A lower bound worked in full for the nitromethyl anion (CH₂NO₂⁻) with N–O1 at 2.1 Å, (4e, 4o)

The model geometry is planar C2v, with these bond lengths in Å: C–N 1.35; each N–O 1.26; each C–H 1.08. Angles: O1–N–C 120°, H1–C–N 118°. From there N–O1 is set to 2.1 Å, the pieces moving rigidly. H is the Coulomb Hamiltonian of 4 electrons in the 4 natural orbitals of a ¹A′ CASSCF/cc-pVDZ solution, with 14 inner orbitals (12 a′, 2 a″) kept full.

Orbitals (Cs labels; main atomic weights):
1 (a″): π(C–N); C 2p 57%, N 2p 35%
2 (a′): σ(N–O1); N 2p 43%, O1 2p 31%
3 (a′): σ*(N–O1); O1 2p 65%, N 2p 20%
4 (a″): π*(C–N, N–O2); N 2p 45%, C 2p 42%

With E_pq = Σ_σ a†_pσ a_qσ, and leaving out the constant energy of the nuclei and inner orbitals, H = Σ h_pq E_pq + ½ Σ (pq|rs)(E_pq E_rs − δ_qr E_ps). The integrals below, rounded to whole millihartrees (mEh), define this finite model, whose lower bounds say nothing about the continuum. Those not related to them by permutation symmetry are zero.
h₁₁ = −1333, h₂₂ = −1390, h₃₃ = −1010, h₄₄ = −1141, h₁₄ = 169, h₂₃ = 312
(11|11) = 461, (22|22) = 509, (33|33) = 569, (44|44) = 498, (11|22) = 344, (11|33) = 294, (11|44) = 464, (22|33) = 498, (22|44) = 385, (33|44) = 330
(12|12) = 12, (13|13) = 7, (14|14) = 147, (23|23) = 195, (24|24) = 21, (34|34) = 13
(11|14) = 4, (11|23) = −107, (12|13) = −8, (12|24) = −14, (12|34) = 11, (13|24) = 10, (13|34) = −9, (14|22) = −101, (14|23) = 56, (14|33) = −86, (14|44) = −37, (22|23) = −67, (23|33) = 37, (23|44) = −134, (24|34) = −16

Enclose its lowest singlet energy E by a trial state and a certificate short enough to check.

Energy bounds are rounded outwards (lower ones down, upper ones up), and floors on eigenvalues and the certificate's constant are rounded down. Gaps come from the printed energies.

The determinant Φ with occupations |2200⟩ has E₀ = 2h₁₁ + 2h₂₂ + (11|11) + (22|22) + 4(11|22) − 2(12|12) = −3124. These orthogonal functions have its spin:
E₃₂²Φ/2, with coupling to Φ (23|23) = 195, lies −2h₂₂ + 2h₃₃ − (22|22) + (33|33) − 4(11|22) + 4(11|33) + 2(12|12) − 2(13|13) = 630 above it
E₄₁²Φ/2, with coupling to Φ (14|14) = 147, lies −2h₁₁ + 2h₄₄ − (11|11) + (44|44) − 4(11|22) + 4(22|44) + 2(12|12) − 2(24|24) = 567 above it
E₃₁²E₄₂²Φ/4, with coupling to Φ 0
E₃₂E₄₁Φ, with squared norm 4 and coupling to Φ −2(13|24) + 4(14|23) = 204
On Φ and these, H − E₀ has the lower triangle [0; 195, 630; 147, 0, 567; 0, 147, 195, 1183; 204, 202, 202, 204, 3522]. The coefficients 1, −0.28, −0.23, 0.07, −0.03 give E ≤ −3124 − 107.4242/1.1398 ≤ −3218.24. Full CI, which is numerically exact, gives E ≤ −3221.196, so the correlation energy E₀ − E is 97.196 mEh.

On 4 electrons, H is a sum over pairs of K = (h + h′)/3 + v, where h and h′ act on the pair's two electrons and v is their repulsion. A singlet has on average 3 singlet and 3 triplet pairs. Each costs at least K's lowest eigenvalue for its spin (the D condition). The normalized pair 11 has 2×(−1333)/3 + 461 = −427.7, and 12 has (−1333 − 1390)/3 + 344 ± 12. Here are K's blocks, as rounded lower triangles, each with a floor on its eigenvalues that was proved by exact elimination.
Singlet 11, 14, 22, 23, 33, 44: [−427.7; 85.3, −213.7; 12.0, −19.8, −417.7; −11.3, 21.0, 52.3, −107.0; 7.0, −12.7, 195.0, 199.4, −104.3; 147.0, 27.3, 21.0, −22.6, 13.0, −262.7] ≥ −526.5
Singlet 12, 13, 24, 34: [−551.7; −11.0, −480.0; −58.7, 67.0, −437.7; 66.0, −38.7, −46.0, −374.0] ≥ −590.5
Triplet 12, 13, 24, 34: [−575.7; 5.0, −494.0; 30.7, −45.0, −479.7; −46.0, 20.7, −14.0, −400.0] ≥ −597.6
Triplet 14, 23: [−507.7; 1.0, −497.0] ≥ −507.8
So E ≥ −3×590.5 − 3×597.6 = −3564.3, a gap of 353% of the correlation energy.

Holes give the Q condition. The full shell has the Fock elements F₁₁ = −1333 + 461 + 2×344 − 12 + 2×294 − 7 + 2×464 − 147 = 1166, F₂₂ = −1390 + 509 + 2×344 − 12 + 2×498 − 195 + 2×385 − 21 = 1345, F₃₃ = −1010 + 569 + 2×294 − 7 + 2×498 − 195 + 2×330 − 13 = 1588, F₄₄ = −1141 + 498 + 2×464 − 147 + 2×385 − 21 + 2×330 − 13 = 1534, F₁₄ = −215 and F₂₃ = −176, and the energy tr(h + F) = 759. Its 4 holes have −F for h and the same repulsion, and form 3 singlet and 3 triplet pairs.
Singlet 11, 14, 22, 23, 33, 44: [−316.3; 107.0, −289.0; 12.0, −19.8, −387.7; −11.3, 21.0, −11.8, −284.7; 7.0, −12.7, 195.0, 135.3, −489.7; 147.0, 49.0, 21.0, −22.6, 13.0, −524.7] ≥ −675.2
Singlet 12, 13, 24, 34: [−481.0; −56.3, −617.0; −43.3, 67.0, −553.7; 66.0, −23.3, −91.3, −697.7] ≥ −750.4
Triplet 12, 13, 24, 34: [−505.0; −40.3, −631.0; 15.3, −45.0, −595.7; −46.0, 5.3, −59.3, −723.7] ≥ −755.2
Triplet 14, 23: [−583.0; 1.0, −674.7] ≥ −674.8
So E ≥ 759 − 3×750.4 − 3×755.2 = −3757.8, a gap of 552%.

Subtracting squares first does better. Let γ_pq = ⟨E_pq⟩ and Γ_pq,rs = Σ_στ ⟨a†_pσ a†_qτ a_sτ a_rσ⟩ = Γ_qp,sr = Γ_rs,pq in a real state, so that ⟨H⟩ = Σ h_pq γ_pq + ½ Σ (pr|qs) Γ_pq,rs. ‖B‖² is ⟨B†B⟩ summed over any spin components, P†_pq = a†_p↑a†_q↓ + a†_q↑a†_p↓ (one term if p = q), and σ_pq = a†_p σ a_q with Pauli's matrices.
s₁ = ‖P†₁₁ + 0.6P†₁₄ + 0.25P†₄₄‖² = 1.7825 − 1.36γ₁₁ − 0.4225γ₄₄ − 1.5γ₁₄ + 0.5Γ₁₁,₁₁ + 0.36Γ₁₄,₁₄ + 0.36Γ₁₄,₄₁ + 0.03125Γ₄₄,₄₄ + 1.2Γ₁₁,₁₄ + 0.25Γ₁₁,₄₄ + 0.3Γ₁₄,₄₄
s₂ = ‖E₂₃ + 0.89E₁₄ + 0.38E₃₂ + 0.36E₄₁‖² = 0.1296γ₁₁ + 0.1444γ₂₂ + γ₃₃ + 0.7921γ₄₄ + 0.9217Γ₁₄,₄₁ + 1.1444Γ₂₃,₃₂ + 0.6408Γ₁₁,₄₄ + 1.3964Γ₁₂,₄₃ + 2.0536Γ₁₃,₄₂ + 0.76Γ₂₂,₃₃
s₃ = ‖P†₂₂ + 0.28P†₃₃ + 0.06P†₁₁ + 0.06P†₄₄‖² = 1.0856 − 0.0036γ₁₁ − γ₂₂ − 0.0784γ₃₃ − 0.0036γ₄₄ + 0.0018Γ₁₁,₁₁ + 0.5Γ₂₂,₂₂ + 0.0392Γ₃₃,₃₃ + 0.0018Γ₄₄,₄₄ + 0.06Γ₁₁,₂₂ + 0.0168Γ₁₁,₃₃ + 0.0036Γ₁₁,₄₄ + 0.28Γ₂₂,₃₃ + 0.06Γ₂₂,₄₄ + 0.0168Γ₃₃,₄₄
s₄ = ‖σ₂₂ + 0.31σ₁₄‖² = 3γ₂₂ + 0.2883γ₄₄ − 0.1922Γ₁₄,₁₄ − 0.0961Γ₁₄,₄₁ − 3Γ₂₂,₂₂ − 1.24Γ₁₂,₂₄ − 0.62Γ₁₂,₄₂
s₅ = ‖E₁₂ − 0.85E₁₃ − 0.78E₂₄ + 0.62E₄₃‖² = γ₂₂ + 1.1069γ₃₃ + 0.6084γ₄₄ − 1.7γ₂₃ + Γ₁₂,₂₁ + 0.7225Γ₁₃,₃₁ + 0.6084Γ₂₄,₄₂ + 0.3844Γ₃₄,₄₃ − 1.7Γ₁₂,₃₁ + 1.24Γ₁₃,₂₄ − 1.054Γ₁₃,₃₄ − 1.56Γ₁₄,₂₂ + 1.326Γ₁₄,₃₂ − 0.9672Γ₂₃,₄₄
s₆ = ‖σ₂₃ + 0.8σ₁₄ − 0.34σ₃₂ − 0.29σ₄₁‖² = 0.2523γ₁₁ + 0.3468γ₂₂ + 3γ₃₃ + 1.92γ₄₄ − 1.4482Γ₁₄,₁₄ − 0.7241Γ₁₄,₄₁ − 2.2312Γ₂₃,₂₃ − 1.1156Γ₂₃,₃₂ + 1.392Γ₁₁,₄₄ + 2.248Γ₁₂,₃₄ + 1.124Γ₁₂,₄₃ − 3.5944Γ₁₃,₂₄ − 1.7972Γ₁₃,₄₂ + 2.04Γ₂₂,₃₃
s₇ = ‖E₁₄ − 0.9E₂₃ + 0.14E₄₁ − 0.11E₃₂‖² = 0.0196γ₁₁ + 0.0121γ₂₂ + 0.81γ₃₃ + γ₄₄ + 1.0196Γ₁₄,₄₁ + 0.8221Γ₂₃,₃₂ + 0.28Γ₁₁,₄₄ − 0.472Γ₁₂,₄₃ − 1.8308Γ₁₃,₄₂ + 0.198Γ₂₂,₃₃
s₈ = ‖P†₁₁ + 0.26P†₄₄ − 0.09P†₂₂ + 0.03P†₃₃‖² = 1.0766 − γ₁₁ − 0.0081γ₂₂ − 0.0009γ₃₃ − 0.0676γ₄₄ + 0.5Γ₁₁,₁₁ + 0.00405Γ₂₂,₂₂ + 0.00045Γ₃₃,₃₃ + 0.0338Γ₄₄,₄₄ − 0.09Γ₁₁,₂₂ + 0.03Γ₁₁,₃₃ + 0.26Γ₁₁,₄₄ − 0.0027Γ₂₂,₃₃ − 0.0234Γ₂₂,₄₄ + 0.0078Γ₃₃,₄₄
s₉ = ‖E₁₃ + 0.62E₁₂ + 0.62E₄₃ + 0.19E₂₄‖² = 0.3844γ₂₂ + 1.3844γ₃₃ + 0.0361γ₄₄ + 1.24γ₂₃ + 0.3844Γ₁₂,₂₁ + Γ₁₃,₃₁ + 0.0361Γ₂₄,₄₂ + 0.3844Γ₃₄,₄₃ + 1.24Γ₁₂,₃₁ + 0.7688Γ₁₃,₂₄ + 1.24Γ₁₃,₃₄ + 0.2356Γ₁₄,₂₂ + 0.38Γ₁₄,₃₂ + 0.2356Γ₂₃,₄₄

In ⟨H⟩ − 138.3s₁ − 73s₂ − 178.1s₃ − 12.5s₄ − 15s₅ − 4s₆ − 13s₇ − 20.7s₈ − 8s₉, these coefficients change:
constant: −1.7825×138.3 − 1.0856×178.1 − 1.0766×20.7 ≥ −462.16
γ₁₁: −1333 + 1.36×138.3 − 0.1296×73 + 0.0036×178.1 − 0.2523×4 − 0.0196×13 + 20.7 ≈ −1134.3
γ₂₂: −1390 − 0.1444×73 + 178.1 − 3×12.5 − 15 − 0.3468×4 − 0.0121×13 + 0.0081×20.7 − 0.3844×8 ≈ −1279.39
γ₃₃: −1010 − 73 + 0.0784×178.1 − 1.1069×15 − 3×4 − 0.81×13 + 0.0009×20.7 − 1.3844×8 ≈ −1119.23
γ₄₄: −1141 + 0.4225×138.3 − 0.7921×73 + 0.0036×178.1 − 0.2883×12.5 − 0.6084×15 − 1.92×4 − 13 + 0.0676×20.7 − 0.0361×8 ≈ −1172.05
γ₁₄: 338 + 1.5×138.3 = 545.45
γ₂₃: 624 + 1.7×15 − 1.24×8 = 639.58
Γ₁₁,₁₁: 230.5 − 0.5×138.3 − 0.0018×178.1 − 0.5×20.7 ≈ 150.68
Γ₁₂,₂₁: 12 − 15 − 0.3844×8 ≈ −6.08
Γ₁₃,₃₁: 7 − 0.7225×15 − 8 ≈ −11.84
Γ₁₄,₁₄: 464 − 0.36×138.3 + 0.1922×12.5 + 1.4482×4 ≈ 422.41
Γ₁₄,₄₁: 147 − 0.36×138.3 − 0.9217×73 + 0.0961×12.5 + 0.7241×4 − 1.0196×13 ≈ 20.77
Γ₂₂,₂₂: 254.5 − 0.5×178.1 + 3×12.5 − 0.00405×20.7 ≈ 202.87
Γ₂₃,₂₃: 498 + 2.2312×4 ≈ 506.92
Γ₂₃,₃₂: 195 − 1.1444×73 + 1.1156×4 − 0.8221×13 ≈ 105.23
Γ₂₄,₄₂: 21 − 0.6084×15 − 0.0361×8 ≈ 11.59
Γ₃₃,₃₃: 284.5 − 0.0392×178.1 − 0.00045×20.7 ≈ 277.51
Γ₃₄,₄₃: 13 − 0.3844×15 − 0.3844×8 ≈ 4.16
Γ₄₄,₄₄: 249 − 0.03125×138.3 − 0.0018×178.1 − 0.0338×20.7 ≈ 243.66
Γ₁₁,₁₄: 8 − 1.2×138.3 = −157.96
Γ₁₁,₂₂: 12 − 0.06×178.1 + 0.09×20.7 ≈ 3.18
Γ₁₁,₃₃: 7 − 0.0168×178.1 − 0.03×20.7 ≈ 3.39
Γ₁₁,₄₄: 147 − 0.25×138.3 − 0.6408×73 − 0.0036×178.1 − 1.392×4 − 0.28×13 − 0.26×20.7 ≈ 50.42
Γ₁₂,₂₄: −28 + 1.24×12.5 = −12.5
Γ₁₂,₃₁: −16 + 1.7×15 − 1.24×8 = −0.42
Γ₁₂,₃₄: 20 − 2.248×4 ≈ 11.01
Γ₁₂,₄₂: −202 + 0.62×12.5 = −194.25
Γ₁₂,₄₃: 112 − 1.3964×73 − 1.124×4 + 0.472×13 ≈ 11.7
Γ₁₃,₂₄: 22 − 1.24×15 + 3.5944×4 − 0.7688×8 ≈ 11.63
Γ₁₃,₃₄: −18 + 1.054×15 − 1.24×8 = −12.11
Γ₁₃,₄₂: 112 − 2.0536×73 + 1.7972×4 + 1.8308×13 ≈ −6.92
Γ₁₄,₂₂: −28 + 1.56×15 − 0.2356×8 ≈ −6.48
Γ₁₄,₃₂: 20 − 1.326×15 − 0.38×8 = −2.93
Γ₁₄,₄₄: −74 − 0.3×138.3 = −115.49
Γ₂₂,₃₃: 195 − 0.76×73 − 0.28×178.1 − 2.04×4 − 0.198×13 + 0.0027×20.7 ≈ 78.97
Γ₂₂,₄₄: 21 − 0.06×178.1 + 0.0234×20.7 ≈ 10.8
Γ₂₃,₄₄: −32 + 0.9672×15 − 0.2356×8 ≈ −19.38
Γ₃₃,₄₄: 13 − 0.0168×178.1 − 0.0078×20.7 ≈ 9.85
Sharing each, unrounded, among its equal moments gives new integrals, and a new K.
Singlet 11, 14, 22, 23, 33, 44: [−454.84; 16.87, −325.60; 3.18, −4.59, −447.20; −11.31, 9.54, 56.00, −187.38; 3.39, −12.73, 78.97, 203.08, −191.13; 50.42, 46.90, 10.80, −13.70, 9.85, −294.05] ≥ −470.01
Singlet 12, 13, 24, 34: [−466.64; −0.61, −469.01; −12.47, 2.35, −420.56; 11.36, −1.15, −43.40, −429.60] ≥ −469.94
Triplet 12, 13, 24, 34: [−454.49; −0.19, −445.34; −0.03, 9.28, −443.73; −0.35, −10.96, −11.40, −437.92] ≥ −454.60
Triplet 14, 23: [−367.15; 12.47, −397.85] ≥ −402.28
So E ≥ −462.16 − 3×470.01 − 3×454.60 = −3235.99, a gap of 15%, and with the short trial state −3235.99 ≤ E ≤ −3218.24.

What each square buys, with the weights optimized afresh each time:
square | E ≥ with those up to it | E ≥ with all but it
s₁ | −3382.7 | −3332.2
s₂ | −3305.0 | −3347.8
s₃ | −3290.5 | −3290.2
s₄ | −3258.2 | −3279.5
s₅ | −3246.5 | −3252.3
s₆ | −3243.1 | −3241.2
s₇ | −3240.5 | −3237.3
s₈ | −3238.2 | −3240.3
s₉ | −3235.4 | −3238.2

A semidefinite program over all squares of aa, a†a† and a†a (DQG) certifies −3225.42 (a gap of 4.3%, in 0.03 s). Adding T1 and T2′, the sums of two squares of cubic operators whose three-electron terms cancel, gives −3221.330 (a gap of 0.14%, in 0.08 s).